Is there a complete gap above band 1 of a square lattice with plane group p4mm?

An atom in the infinite continuum has H = −∇² + V with

V = 1.5 (cos x + cos y) − 2 cos x cos y − 0.3 (cos 3x + cos 3y).

Lengths are in units of a/2π and energies of (2πħ/a)²/2m, for a square of side a. Reciprocal vectors G = (h, j) have integer entries, and |G|² = h² + j². Bound Δ = min E₂(k) − max E₁(k), over the whole Brillouin zone of the primitive cell.

Bounds are rounded outwards (lower ones down, upper ones up), and squared distances are rounded up. Percentages and bounds on Δ come from the printed numbers, unless marked “before rounding” or “by slope”.

Term by term V ≥ −(1.5×2 + 2×1 + 0.3×2) = −5.6, and subdividing the cell proves V ≥ v = −4.41. Treated as separate oscillators (uncertified), the wells give Δ ≈ 1.3.

well at (in units of π) | per primitive cell | V | curvatures κ | quanta √(2κ) | lowest level
(1, 1) | 1 | −4.40 | 0.800, 0.800 | 1.26, 1.26 | −3.14
(0, 0) | 1 | 0.40 | 3.20, 3.20 | 2.53, 2.53 | 2.93
(0, 0.61) | 4 | 1.11 | 0.533, 2.13 | 1.03, 2.06 | 2.66

Symmetry and time reversal leave 1/8 of the zone, a triangle with corners Γ = (0, 0), X = (1/2, 0) and M = (1/2, 1/2), where |k|² ≤ 1/2. Plane waves up to a cutoff give upper bounds. On the rest H(k) ≥ d(G) = (|G| − |k|max)² − 4.41. If every d exceeds −0.4, subtracting Σ V|G⟩⟨G|V/(d + 0.4) over them (Schur) gives a lower matrix, whose levels below −0.4 are lower bounds at every k. Where a coarse search puts the edges, the two matrices give:

G² up to | waves | least d | E₁ at M | E₂ at X
2 | 9 | (√4 − 0.707)² − 4.41 ≈ −2.7 | ≤ −2.03, no lower bound | ≤ 0.36, no lower bound
5 | 21 | (√8 − 0.707)² − 4.41 ≈ 0.1 | [−3.59, −2.44] | [−2.42, −0.35]
13 | 45 | (√16 − 0.707)² − 4.41 ≈ 6.4 | [−2.4914, −2.4897] | [−0.4914, −0.4865]
29 | 97 | (√32 − 0.707)² − 4.41 ≈ 20.1 | [−2.49055, −2.49053] | [−0.48912, −0.48908]

With 97 waves, the symmetry points and corners show that Δ ≤ −0.48 + 2.5 = 2.02:

k | levels for V = 0 | E₁ | E₂
Γ | 0, 1 (×4) | [−2.50, −2.49] | [−0.46, −0.45]
X | 1/4 (×2) | [−2.50, −2.49] | [−0.49, −0.48]
M | 1/2 (×4) | [−2.50, −2.49] | [−0.49, −0.48]

In between, use that H(k) − |k|² is affine in k. Cut the domain into six cells and freeze the lowest state of each centre. Its energy is at least E₁ and convex in k, so the corners prove E₁ ≤ −2.45:

corners | top Ritz value there
Γ, (1/4, 0), (1/4, 1/4) | −2.45, −2.47, −2.45
(1/4, 0), (3/8, 1/8), (1/4, 1/4) | −2.47, −2.48, −2.47
(1/4, 0), X, (3/8, 1/8) | −2.47, −2.47, −2.48
(1/4, 1/4), X, (1/2, 1/4) | −2.45, −2.45, −2.47
(1/4, 1/4), (1/2, 1/4), (3/8, 3/8) | −2.47, −2.47, −2.48
(3/8, 3/8), (1/2, 1/4), M | −2.48, −2.47, −2.47

For E₂, cut the domain afresh, and in each cell add to the lower matrix a large multiple of the projector on the centre's lowest state. That has rank one, so the least eigenvalue μ is still at most E₂. For any point c, μ − |k − c|² is concave in k, so its least value at the corners bounds the whole cell. With rounded entries this gives E₂ ≥ −0.55:

corners | μ there | c | squared distance to c | least difference
Γ, (1/4, 0), (1/4, 1/4) | −0.49, −0.49, −0.51 | (0.15, 0.15) | 0.05, 0.04, 0.02 | −0.54
(1/4, 0), (3/8, 1/8), (1/4, 1/4) | −0.48, −0.50, −0.49 | (0.31, 0.15) | 0.03, 0.01, 0.02 | −0.51
(1/4, 0), X, (3/8, 1/8) | −0.49, −0.51, −0.49 | (0.42, 0) | 0.03, 0.01, 0.02 | −0.52
(1/4, 1/4), X, (1/2, 1/4) | −0.51, −0.51, −0.50 | (0.38, 0.12) | 0.04, 0.03, 0.04 | −0.55
(1/4, 1/4), (1/2, 1/4), (3/8, 3/8) | −0.49, −0.51, −0.49 | (0.42, 0.25) | 0.03, 0.01, 0.02 | −0.52
(3/8, 3/8), (1/2, 1/4), M | −0.49, −0.50, −0.50 | (0.5, 0.38) | 0.02, 0.02, 0.02 | −0.52

Conversely, E₁ ≥ −2.490544 at M and E₂ ≤ −0.489086 at X, so Δ ≤ 2.001458. The slack is the distance to that, as a share of its size. Now bisect the worst cell repeatedly, each half keeping its parent's bound if that is better. Here the corner values and distances aren't rounded. For comparison, the last column uses only that √(E + 4.41) has slope at most 1 in k, with at least as many cells.

cells | max E₁ ≤ | min E₂ ≥ | Δ ≥ | slack | time | Δ ≥, by slope
1 + 1 | −2.35 | −0.73 | 1.62 | 19% | 12 ms | −0.50
6 + 6 | −2.457 | −0.535 | 1.922 | 4.0% | 91 ms | 0.75
24 + 24 | −2.483 | −0.495 | 1.988 | 0.67% | 0.4 s | 1.38
100 + 100 | −2.48965 | −0.48913 | 2.00052 | 0.047% | 1.5 s | 1.70
400 + 100 | −2.490533 | −0.489124 | 2.001409 | 0.0024% | 2.9 s | 1.85

So 2.001409 ≤ Δ ≤ 2.001458, and the gap is complete. Before rounding, the cutoff's uncertainty in the two levels behind the upper bound makes up 72% of this interval. Discarding the cells whose bounds rule them out puts the minimum within 0.045 of X, up to symmetry. The oscillator estimate is about 0.65 times the gap.

The same proof at other depths gives:

V scaled by | max E₁ | min E₂ | Δ
0.25 | [−0.10, −0.09] | [0.38, 0.39] | [0.47, 0.49]
0.5 | [−0.82, −0.81] | [0.34, 0.35] | [1.15, 1.17]
0.75 | [−1.63, −1.62] | [0.02, 0.03] | [1.64, 1.66]
1 | [−2.490544, −2.490533] | [−0.489124, −0.489086] | [2.001409, 2.001458]